Classical spins with Kitaev terms on the honeycomb lattice, with J₁ and K₁

The infinite honeycomb lattice consists of the integer points (x, y) with x − y not divisible by 3, with metric R² = x² + xy + y². Each site has a classical unit vector S in three dimensions, and each pair of class 1 has the energy J₁ S·S′ + K₁ S_γS′_γ. For the separation (x, y) from S to S′, n is the shortest integer vector along (x + y, −x, −y), and γ is the axis on which n vanishes.

class | R² | example | pairs per site
1 | 1 | (1,0) to (0,1) | 3/2

Bound the ground-state energy per site, E₀, for (J₁, K₁) = (−2, −1), (1, −1), (3, −2) and (−1, 2).

Lower bounds given as decimals are rounded down. Gaps come from the printed bounds.

The Luttinger–Tisza method relaxes |S| = 1 on every site to ⟨|S|²⟩ = 1 on average. The energy is then a quadratic form in Fourier modes, so E₀ ≥ min λ(k), where λ is the lowest eigenvalue of Λ = ½ Σ M e^(ik·r), summed over the separations r from one sublattice to another, with M the matrix of a bond S·MS′. Here k·r = ux + vy, and the sublattices are those of (0,1) and (1,0). The nonzero upper entries are
Λ(1x,2x) = (1/2)J₁(e^(i(u−v)) + e^(iv) + e^(−iu)) + (1/2)K₁ e^(i(u−v))
Λ(1y,2y) = (1/2)J₁(e^(i(u−v)) + e^(iv) + e^(−iu)) + (1/2)K₁ e^(iv)
Λ(1z,2z) = (1/2)J₁(e^(i(u−v)) + e^(iv) + e^(−iu)) + (1/2)K₁ e^(−iu)

Symmetric points of the zone, with some exact eigenvalues, are:
k₁ = (0°, 0°): (−3J₁ − K₁)/2 (×3), (3J₁ + K₁)/2 (×3)
k₂ = (120°, 0°): −K₁/2 (×3), K₁/2 (×3)
k₃ = (120°, 60°): (−J₁ − K₁)/2 (×2), (J₁ − K₁)/2, (K₁ − J₁)/2, (J₁ + K₁)/2 (×2)

For (−2, −1), the largest singular value of M is 3 in class 1, so term by term E₀ ≥ −(3/2)·3 = −9/2.
In floating point, λ = −7/2, −1/2, −3/2 at the symmetric points. The least found is −7/2, at k₁. A grid of N steps along each reciprocal period misses at most B(2π/N)²/8, where B sums bounds on Λ's second derivatives in those phases. With B = 16/9, the grids N = 8, 64, 8192 (refined only where needed, in interval arithmetic) each have the least λ = −7/2, and so prove E₀ ≥ −3.64, −3.5022, −3.5001, in 0.2 s.
Parallel spins along (0,−1,0) have energies per site, coupling by coupling, of (−3, −1/2) and E = −7/2. So −3.5001 ≤ E₀ ≤ −7/2. Relative to the size of the upper bound, the gaps were 29% (terms) and 0.0029% (Luttinger–Tisza, all from the grid and rounding).

For (1, −1), the largest singular value of M is 1 in class 1, so term by term E₀ ≥ −(3/2)·1 = −3/2.
Here λ = −1, −1/2, −1 at the symmetric points. The least found is −1, at k₁ and k₃. With B = 5/9, the grids N = 8, 64, 8192 each have the least λ = −1, and so prove E₀ ≥ −1.043, −1.0007, −1.0001, in 10 s.
Collinear spins with periods (1,1), (−1,2), pointing along [−1,0,0] at (1,0); [1,0,0] at (0,1), have energies (−3/2, 1/2) and E = −1. So −1.0001 ≤ E₀ ≤ −1. The gaps were 50% (terms) and 0.010% (Luttinger–Tisza, all from the grid and rounding).

For (3, −2), the largest singular value of M is 3 in class 1, so term by term E₀ ≥ −(3/2)·3 = −9/2.
Here λ = −7/2, −1, −5/2 at the symmetric points. The least found is −7/2, at k₁. With B = 16/9, the grids N = 8, 64, 8192 each have the least λ = −7/2, and so prove E₀ ≥ −3.64, −3.5022, −3.5001.
Collinear spins with periods (1,1), (−1,2), pointing along [0,1,0] at (1,0); [0,−1,0] at (0,1), have energies (−9/2, 1) and E = −7/2. So −3.5001 ≤ E₀ ≤ −7/2. The gaps were 29% (terms) and 0.0029% (Luttinger–Tisza, all from the grid and rounding).

For (−1, 2), the largest singular value of M is 1 in class 1, so term by term E₀ ≥ −(3/2)·1 = −3/2.
Here λ = −1/2, −1, −3/2 at the symmetric points. The least found is −3/2, at k₃.
Collinear spins with periods (1,1), (3,−3), pointing along [1,0,0] at (1,0), (2,0); [−1,0,0] at (0,1), (0,2), have energies (−1/2, −1) and E = −3/2. So E₀ = −3/2.